Which of P, Q, G, T1 and T2 are needed: one C=S bond and two lone pairs of the molecule FCOCC=S

The molecule C₃H₅FOS (SMILES FCOCC=S, with its heavy atoms numbered from the left). Bond lengths in Å: C5–S 1.61. We keep 8 electrons in 6 localized RHF/6-31G orbitals, and freeze the other 48. Filled in the mean field: 1 = σ(C5–S), 2 = s(S), 3 = π(C5–S), 4 = p(S). Empty: 5 = π*(C5–S), 6 = σ*(C5–S).

H = Σ h_pq E_pq + ½ Σ (pq|rs)(E_pq E_rs − δ_qr E_ps), where E_pq = a_p†a_q + b_p†b_q, and a and b annihilate up and down electrons. Our bounds are for this finite model, defined by these rounded integrals, with h_pq = h_qp, (pq|rs) = (qp|rs) = (rs|pq) and all others zero. Repulsion integrals under 2 were replaced by their mean field. All energies are in millihartree.
h11 = −3885, h22 = −3526, h33 = −3065, h44 = −3151, h55 = −2738, h66 = −2846, h12 = −258, h14 = 4, h16 = 180, h23 = 1, h24 = −2, h26 = 171, h34 = −1, h35 = 225, h46 = 2, h56 = −4
(11|11) = 669, (11|22) = 366, (11|33) = 440, (11|44) = 400, (11|55) = 462, (11|66) = 558, (22|22) = 558, (22|33) = 379, (22|44) = 459, (22|55) = 335, (22|66) = 400, (33|33) = 398, (33|44) = 364, (33|55) = 397, (33|66) = 411, (44|44) = 464, (44|55) = 329, (44|66) = 394, (55|55) = 462, (55|66) = 438, (66|66) = 518
(12|12) = 16, (13|13) = 46, (14|14) = 27, (15|15) = 24, (16|16) = 126, (23|23) = 53, (24|24) = 89, (25|25) = 41, (26|26) = 52, (34|34) = 17, (35|35) = 120, (36|36) = 21, (45|45) = 10, (46|46) = 22, (56|56) = 30
(11|12) = 23, (11|16) = 63, (11|26) = −79, (11|35) = 48, (22|12) = −3, (22|16) = −82, (22|26) = 38, (22|35) = −109, (33|12) = 16, (33|26) = −35, (33|35) = −7, (44|12) = 22, (44|16) = −63, (44|24) = 2, (44|26) = −17, (44|35) = −69, (44|46) = −2, (55|12) = 3, (55|16) = 65, (55|26) = −41, (55|35) = 69, (66|12) = 11, (66|16) = 41, (66|26) = −46, (66|35) = 24
(12|16) = −20, (12|26) = −23, (12|35) = −11, (13|15) = 15, (13|23) = 21, (13|25) = −21, (13|36) = −5, (13|56) = 33, (14|24) = 26, (14|46) = −21, (15|23) = −6, (15|36) = 18, (15|56) = 16, (16|26) = −17, (16|35) = 94, (23|25) = −46, (23|36) = −14, (23|56) = 10, (24|46) = −20, (25|36) = 8, (25|56) = −13, (26|35) = −22, (34|45) = −12

We want the energy E of the lowest singlet to within 0.3. In which order should the standard conditions be added, and which make others redundant? The variational 2-RDM (two-electron reduced density matrix) lower bound, or bootstrap, is a semidefinite program. Its unknowns are the one- and two-body moments (expectation values), and it minimizes ⟨H⟩ under conditions that the true state meets. The moments that it finds, the minimizer, need not be those of any state. They can be taken real, and averaged over spin rotations. They obey the sum rules ⟨N⟩ = 8, ⟨E_pq N⟩ = 8⟨E_pq⟩ and ⟨S²⟩ = 0, with ⟨b_p†a_q S₊⟩ = 0 since S₊ = Σ a_p†b_p annihilates a singlet. The usual conditions are ⟨O†O⟩ ≥ 0 for every O that removes two electrons (the P condition), adds two (Q) or moves one (G), and each splits into a singlet and a triplet block by the spin of O. We start with Q alone. We leave aside doublet T2, which is by far the largest block. At each step we try several further conditions, and keep the cheapest that meets the target, or else the cheapest that gains at least nine tenths as much as the best.

For orbital 1, say, α1 = a1†a1, β1 = b1†b1, α1′ = 1 − α1, n1 = E11, m1 = 2 − n1, S1 is its spin, and z1, s1 and d1 project on zero, single and double occupation. A configuration lists the number of electrons in each orbital. The upper bound comes from a trial state, here the lowest singlet eigenvector, at −16083.938. Its main configurations, with their weights rounded down, are 222200 94.3%, 220220 3.1%, 121211 1.1%, 221210 0.42%, 022202 0.35%, 211211 0.18%. Numbers are computed in floating point unless they are called proved. Proved bounds are rounded outwards. Unproved energies and gains can be off by 1 in their last digit, as we round them so that they add up. Working uses the printed numbers, an expectation value given without working uses the unrounded moments, and a 0 may be a small number rounded.

Step 1. Q alone gives −16246.727, which leaves a gap of 162.789. We show a few of the moments, rounded, in units of 10⁻³. We mostly pick ones that differ a lot from the trial state's, or that a test below depends on.
moment | meaning | trial state | minimizer
d5 | π*(C5–S) doubly occupied | 34 | 519
d6 | σ*(C5–S) doubly occupied | 6 | 524
n5 | electrons in π*(C5–S) | 85 | 156
n5n6 | electrons in π*(C5–S) times electrons in σ*(C5–S) | 16 | −690
S5·S6 | spin correlation of π*(C5–S) and σ*(C5–S) | −4 | 691
E65² | a pair from π*(C5–S) to σ*(C5–S) | 9 | −2770
E51E63 | electrons from σ(C5–S) to π*(C5–S) and from π(C5–S) to σ*(C5–S) | 28 | 644
Against the trial state, the minimizer changes the terms of H that move no electrons by +129.03. Among the others, it saves most on moving a pair from π*(C5–S) to σ*(C5–S) (−83.36), then two electrons from σ(C5–S) and π(C5–S) to π*(C5–S) and σ*(C5–S) (−62.09), then a pair from σ(C5–S) to σ*(C5–S) (−58.81).
With K = n5 + n6 electrons excited, ⟨K(K − 1)⟩/⟨K⟩ would be 1 for double excitations alone. It is 1.01 in the trial state and 2.58 in the minimizer, whose excitations come in larger bunches.

To find the numbered tests, we scan thousands of simple inequalities at the minimizer, and pick a few that it breaks, favouring short ones with a large estimated gain.

(1) An odd number of electrons in p(S) leaves a net spin. With Y = m4 − 1 and T = S4 − 2 S6, Y + 2Tz is odd, so its square is at least 1, and averaging over rotations gives 3Y² + 4T² ≥ 3.
⟨Y²⟩ = ⟨1 − m4 + 2 z4⟩ = 1000 − 1 + 2(0) = 999
⟨T²⟩ = ⟨¾ s4 + 3 s6 − 4 S4·S6⟩ = ¾(0) + 3(−931) − 4(0) = −2793
⟨3Y² + 4T² − 3⟩ = 3(999) + 4(−2793) − 3000 = −11175, which is impossible. The trial state gives 169.

(2) This tests the amplitude for moving a pair from π*(C5–S) to σ*(C5–S) with the G operators u = b5†a6 and v = b6†a5.
⟨u†u⟩ = ⟨β5′α6⟩ = ⟨α6 − β5α6⟩ = 59 − (−403) = 462
⟨v†v⟩ = ⟨α5β6′⟩ = ⟨α5 − α5β6⟩ = 78 − (−403) = 481
⟨u†v⟩ = ⟨−a6†b6†b5a5⟩ = 1385
For O = u − v, ⟨O†O⟩ = 462 + 481 − 2(1385) = −1827, which is impossible. The trial state gives 54.

Erdahl's T1 condition is ⟨O†O + OO†⟩ ≥ 0 for any sum O of products of three annihilators. The three-body terms cancel. T2 is like T1, but for products of a creator followed by two annihilators. Doublet or quartet limits O to that spin.
A condition's cost is its number of Lagrange multipliers: one for an equation or inequality, and r(r + 1)/2 for each spin block with r rows, which makes 2034 for P, Q and G. Its least eigenvalue is that of its matrix at the current minimizer, in the moments' units, with a row for each distinct product of operators. Its gain is the rise in the bound when we add it and solve again.
condition | cost | least eigenvalue | gain
singlet P | 231 | −873 | 48.739
triplet P | 120 | 0 | 0.000
singlet G | 666 | −1862 | 158.155
triplet G | 666 | −933 | 50.494
doublet T1 | 2485 | −934 | 146.857
quartet T1 | 210 | 0 | 0.000
quartet T2 | 4095 | −934 | 146.633
We keep singlet G, and the gap falls to 4.634.

Step 2. The unit is now 10⁻⁴.
moment | meaning | trial state | minimizer
z3 | π(C5–S) empty | 327 | 384
n5n6 | electrons in π*(C5–S) times electrons in σ*(C5–S) | 162 | 319
S3·S6 | spin correlation of π(C5–S) and σ*(C5–S) | 25 | 52
E61² | a pair from σ(C5–S) to σ*(C5–S) | −1227 | −1608
E65² | a pair from π*(C5–S) to σ*(C5–S) | 92 | −119
⟨K(K − 1)⟩/⟨K⟩ is 1.28, against 1.01 in the trial state.

(3) This tests the amplitude for moving a pair from π(C5–S) to π*(C5–S) with the T1 operators u = a1a5b5, v = a1a6b6 and w = a1a3b3, writing (u,v) for ⟨u†v + vu†⟩.
(u,u) = ⟨α1α5β5 + α1′α5′β5′⟩ = ⟨α1′ − α1′α5 − α1′β5 + α5β5⟩ = 119 − 48 − 77 + 378 = 372
(v,v) = ⟨α1α6β6 + α1′α6′β6′⟩ = ⟨α1′ − α1′α6 − α1′β6 + α6β6⟩ = 119 − 119 − 72 + 79 = 7
(w,w) = ⟨α1α3β3 + α1′α3′β3′⟩ = ⟨1 − α1′ − α3′ − β3′ + α1′α3′ + α1′β3′ + α3′β3′⟩ = 10000 − 119 − 446 − 446 + 42 + 70 + 384 = 9485
(u,v) = ⟨a6†b6†b5a5⟩ = −59
(u,w) = ⟨a5†b5†b3a3⟩ = −1867
(v,w) = ⟨a6†b6†b3a3⟩ = −293
For O = 4u + 4v + w, (O,O) = 16(372) + 16(7) + 9485 + 32(−59) + 8(−1867) + 8(−293) = −3619, which is impossible. The trial state gives 1934.

(4) X = β3′ + α5 − α3′ takes integer values, so X(X − 1) ≥ 0.
⟨½X(X − 1)⟩ = ⟨α3′ − α3′β3′ − α3′α5 + β3′α5⟩ = 446 − 384 − 446 + 375 = −9, which is impossible. The trial state gives 11.2.

condition | cost | least eigenvalue | gain
singlet P | 231 | −161 | 0.890
triplet P | 120 | 8.6 | 0.000
triplet G | 666 | −52 | 1.479
doublet T1 | 2485 | −164 | 3.471
quartet T1 | 210 | 0.46 | 0.000
quartet T2 | 4095 | −140 | 3.744
We keep doublet T1, and the gap falls to 1.163.

Step 3. The unit is now 10⁻⁵.
moment | meaning | trial state | minimizer
m4 | holes in p(S) | 65 | 218
z4 | p(S) empty | 33 | 125
m4n5 | holes in p(S) times electrons in π*(C5–S) | 37 | 312
E61² | a pair from σ(C5–S) to σ*(C5–S) | −12266 | −12987
E53m4 | an electron from π(C5–S) to π*(C5–S), times holes in p(S) | −6 | −65

(5) This tests the amplitude for moving an electron from π(C5–S) to π*(C5–S) with the T2 operators u = b4†a3a4 and v = b4†a4a5.
(u,u) = ⟨α3α4β4′ + α3′α4′β4⟩ = ⟨β4′ + α3′α4′ − α3′β4′ − α4′β4′⟩ = 109 + 8 − 22 − 125 = −30, which is already impossible
(v,v) = ⟨α4β4′α5 + α4′β4α5′⟩ = ⟨α4′ − α4′β4′ − α4′α5 + β4′α5⟩ = 109 − 125 − 81 + 75 = −22, which is already impossible
(u,v) = ⟨a5†a3α4′ − a5†a3β4′⟩ = −9 − (−23) = 14
For O = u − v, (O,O) = −30 + (−22) − 2(14) = −80, which is impossible. The trial state gives 0.

(6) This tests the spins and occupations of p(S) with the G operators u = α4′ and v = β4′.
⟨u†u⟩ = ⟨α4′⟩ = 109
⟨v†v⟩ = ⟨β4′⟩ = 109
⟨u†v⟩ = ⟨α4′β4′⟩ = 125
For O = u − v, ⟨O†O⟩ = 109 + 109 − 2(125) = −32, which is impossible. The trial state gives 0.2.

condition | cost | least eigenvalue | gain
singlet P | 231 | 3.1 | 0.000
triplet P | 120 | 107 | 0.000
triplet G | 666 | −41 | 0.076
quartet T1 | 210 | 13 | 0.000
quartet T2 | 4095 | −69 | 0.500
The last addition has cut the gain of singlet P from 0.890 to 0.000. We keep quartet T2, and the gap falls to 0.663.

In one more step we solve with 4 conditions, but the one that we would keep narrows the gap by only 2%. We stop without it.

The bound falls short of the target.

T2′ extends T2 by letting each of its two squares add its own single annihilators, on any of the same orbitals, to O.
We are left with singlet Q, triplet Q, singlet G, doublet T1 and quartet T2, which cost 7597 and leave 0.663. For comparison, P, Q and G leave 2.293, and all nine blocks leave 0.649. Adding all of T2′ to those, at a cost of 30201, would leave 0.046.

For the conditions that we kept, the Lagrange multipliers write H as a constant plus terms with nonnegative expectation values (a sum-of-squares certificate, too long to print). Rounding them and the trial state, checking in exact arithmetic and rounding the result outwards proves −16084.602 ≤ E ≤ −16083.938.
Evaluating the certificate in the trial state shows where the remaining gap is, rounded so as to add up: 0.067 in singlet Q, 0.004 in triplet Q, 0.386 in singlet G, 0.054 in doublet T1 and 0.152 in quartet T2.